Completing the square for a hindered plane rotor

(a) A plane rotor has H = −d²/dθ² + V with V = −9 cos θ + (1/4) cos 3θ, on 2π-periodic functions and in units of its rotational constant. E₀ is its lowest energy. Bound E₀ from below by factorizing H, and from above by a trial state.
(b) As in (a), with V = −9 cos θ + (1/2) cos 3θ.
(c) As in (a), with V = −9 cos θ + cos 3θ.

Bounds are rounded outwards (lower ones down, upper ones up). Gaps, and the percentages by which bounds miss, come from the rounded numbers as printed.

(a) The ground state has no node, so work among states even in θ. With c = cos θ ∈ [−1, 1], V = c³ − 39c/4.

For real W(θ), integrating ‖ψ′ + Wψ‖² by parts gives H = A†A + U, with A = d/dθ + W and U = V + W′ − W². As A†A ≥ 0, E₀ ≥ inf U, and a number lies under U if the difference can be written with no negative term.

With W = a sin θ, U = c³ + a²c² + (a − 39/4)c − a², and inf U is largest near a = 1.80. For W = (7/4) sin θ,
  W′ = 7c/4 and W² = 49/16 − 49c²/16
  U = c³ + 49c²/16 − 8c − 49/16
  U + 353/50 = c³ + 49c²/16 − 8c + 1599/400 = (c − 9/10)²(c + 389/80) + (471/8000 − 23c/400) ≥ 0
so E₀ ≥ −353/50 = −7.06.

Upper bound. The mean energy of any trial state is at least E₀. Take ψ = 1 + c, so that ψ′ = −sin θ. Averaging over the normalized measure, ⟨cⁿ⁺²⟩/⟨cⁿ⟩ = (n + 1)/(n + 2) and odd moments vanish, so ⟨c²⟩ = 1/2 and ⟨c⁴⟩ = 3/8. Then
  norm = ⟨c² + 2c + 1⟩ = 1/2 + 1 = 3/2
  kinetic = ⟨−c² + 1⟩ = −1/2 + 1 = 1/2
  potential = ⟨c⁵ + 2c⁴ − 35c³/4 − 39c²/2 − 39c/4⟩ = 3/4 − 39/4 = −9
and E₀ ≤ (1/2 − 9)/(3/2) = −17/3 < −5.66.

A more flexible state does better. Take ψ = 1 + 4c + 3c², so that ψ′ = (−6c − 4) sin θ. With ⟨c⁶⟩ = 5/16 as well,
  norm = ⟨9c⁴ + 24c³ + 22c² + 8c + 1⟩ = 27/8 + 11 + 1 = 123/8
  kinetic = ⟨−36c⁴ − 48c³ + 20c² + 48c + 16⟩ = −27/2 + 10 + 16 = 25/2
  potential = ⟨9c⁷ + 24c⁶ − 263c⁵/4 − 226c⁴ − 427c³/2 − 78c² − 39c/4⟩ = 15/2 − 339/4 − 39 = −465/4
and E₀ ≤ (25/2 − 465/4)/(123/8) = −830/123 < −6.74.

So −7.06 ≤ E₀ ≤ −6.74, a gap of 17% of the zero-point energy (1.89). Numerically (uncertified) E₀ ≈ −6.864. On the same scale the lower bound misses it by 10%, and the upper bounds −5.66 and −6.74 by 64% and 6.6%. In the numerical state, ⟨A†A⟩ makes up 21% of E₀ + 353/50 and ⟨U + 353/50⟩ the other 79%.

(b) With c = cos θ ∈ [−1, 1], V = 2c³ − 21c/2.

With W = a sin θ, U = 2c³ + a²c² + (a − 21/2)c − a², and inf U is largest near a = 1.62. For W = (3/2) sin θ,
  W′ = 3c/2 and W² = 9/4 − 9c²/4
  U = 2c³ + 9c²/4 − 9c − 9/4
  U + 283/40 = 2c³ + 9c²/4 − 9c + 193/40 = (c − 9/10)²(2c + 603/110) + (81/220)(c − 46/45)² ≥ 0
so E₀ ≥ −283/40 > −7.08.

Upper bound. Take ψ = 1 + c, so that ψ′ = −sin θ. Averaging over the normalized measure, ⟨cⁿ⁺²⟩/⟨cⁿ⟩ = (n + 1)/(n + 2) and odd moments vanish, so ⟨c²⟩ = 1/2 and ⟨c⁴⟩ = 3/8. Then
  norm = ⟨c² + 2c + 1⟩ = 1/2 + 1 = 3/2
  kinetic = ⟨−c² + 1⟩ = −1/2 + 1 = 1/2
  potential = ⟨2c⁵ + 4c⁴ − 17c³/2 − 21c² − 21c/2⟩ = 3/2 − 21/2 = −9
and E₀ ≤ (1/2 − 9)/(3/2) = −17/3 < −5.66.

A more flexible state does better. Take ψ = 1 + 4c + 3c², so that ψ′ = (−6c − 4) sin θ. With ⟨c⁶⟩ = 5/16 as well,
  norm = ⟨9c⁴ + 24c³ + 22c² + 8c + 1⟩ = 27/8 + 11 + 1 = 123/8
  kinetic = ⟨−36c⁴ − 48c³ + 20c² + 48c + 16⟩ = −27/2 + 10 + 16 = 25/2
  potential = ⟨18c⁷ + 48c⁶ − 101c⁵/2 − 236c⁴ − 229c³ − 84c² − 21c/2⟩ = 15 − 177/2 − 42 = −231/2
and E₀ ≤ (25/2 − 231/2)/(123/8) = −824/123 < −6.69.

So −7.08 ≤ E₀ ≤ −6.69, a gap of 23% of the zero-point energy (1.71). Numerically (uncertified) E₀ ≈ −6.790. On the same scale the lower bound misses it by 17%, and the upper bounds −5.66 and −6.69 by 66% and 5.8%. In the numerical state, ⟨A†A⟩ makes up 27% of E₀ + 283/40 and ⟨U + 283/40⟩ the other 73%.

(c) With c = cos θ ∈ [−1, 1], V = 4c³ − 12c.

With W = a sin θ, U = 4c³ + a²c² + (a − 12)c − a², and inf U is largest near a = 1.26. For W = sin θ,
  W′ = c and W² = 1 − c²
  U = 4c³ + c² − 11c − 1
  U + 36/5 = 4c³ + c² − 11c + 31/5 = (c − 7/8)²(4c + 8) + (3/40 − c/16) ≥ 0
so E₀ ≥ −36/5 = −7.2.

Upper bound. Take ψ = 1 + c, so that ψ′ = −sin θ. Averaging over the normalized measure, ⟨cⁿ⁺²⟩/⟨cⁿ⟩ = (n + 1)/(n + 2) and odd moments vanish, so ⟨c²⟩ = 1/2 and ⟨c⁴⟩ = 3/8. Then
  norm = ⟨c² + 2c + 1⟩ = 1/2 + 1 = 3/2
  kinetic = ⟨−c² + 1⟩ = −1/2 + 1 = 1/2
  potential = ⟨4c⁵ + 8c⁴ − 8c³ − 24c² − 12c⟩ = 3 − 12 = −9
and E₀ ≤ (1/2 − 9)/(3/2) = −17/3 < −5.66.

A more flexible state does better. Take ψ = 1 + 3c + 2c², so that ψ′ = (−4c − 3) sin θ. With ⟨c⁶⟩ = 5/16 as well,
  norm = ⟨4c⁴ + 12c³ + 13c² + 6c + 1⟩ = 3/2 + 13/2 + 1 = 9
  kinetic = ⟨−16c⁴ − 24c³ + 7c² + 24c + 9⟩ = −6 + 7/2 + 9 = 13/2
  potential = ⟨16c⁷ + 48c⁶ + 4c⁵ − 120c⁴ − 152c³ − 72c² − 12c⟩ = 15 − 45 − 36 = −66
and E₀ ≤ (13/2 − 66)/9 = −119/18 < −6.61.

So −7.20 ≤ E₀ ≤ −6.61, a gap of 44% of the zero-point energy (1.34). Numerically (uncertified) E₀ ≈ −6.660. On the same scale the lower bound misses it by 40%, and the upper bounds −5.66 and −6.61 by 75% and 3.7%. In the numerical state, ⟨A†A⟩ makes up 37% of E₀ + 36/5 and ⟨U + 36/5⟩ the other 63%.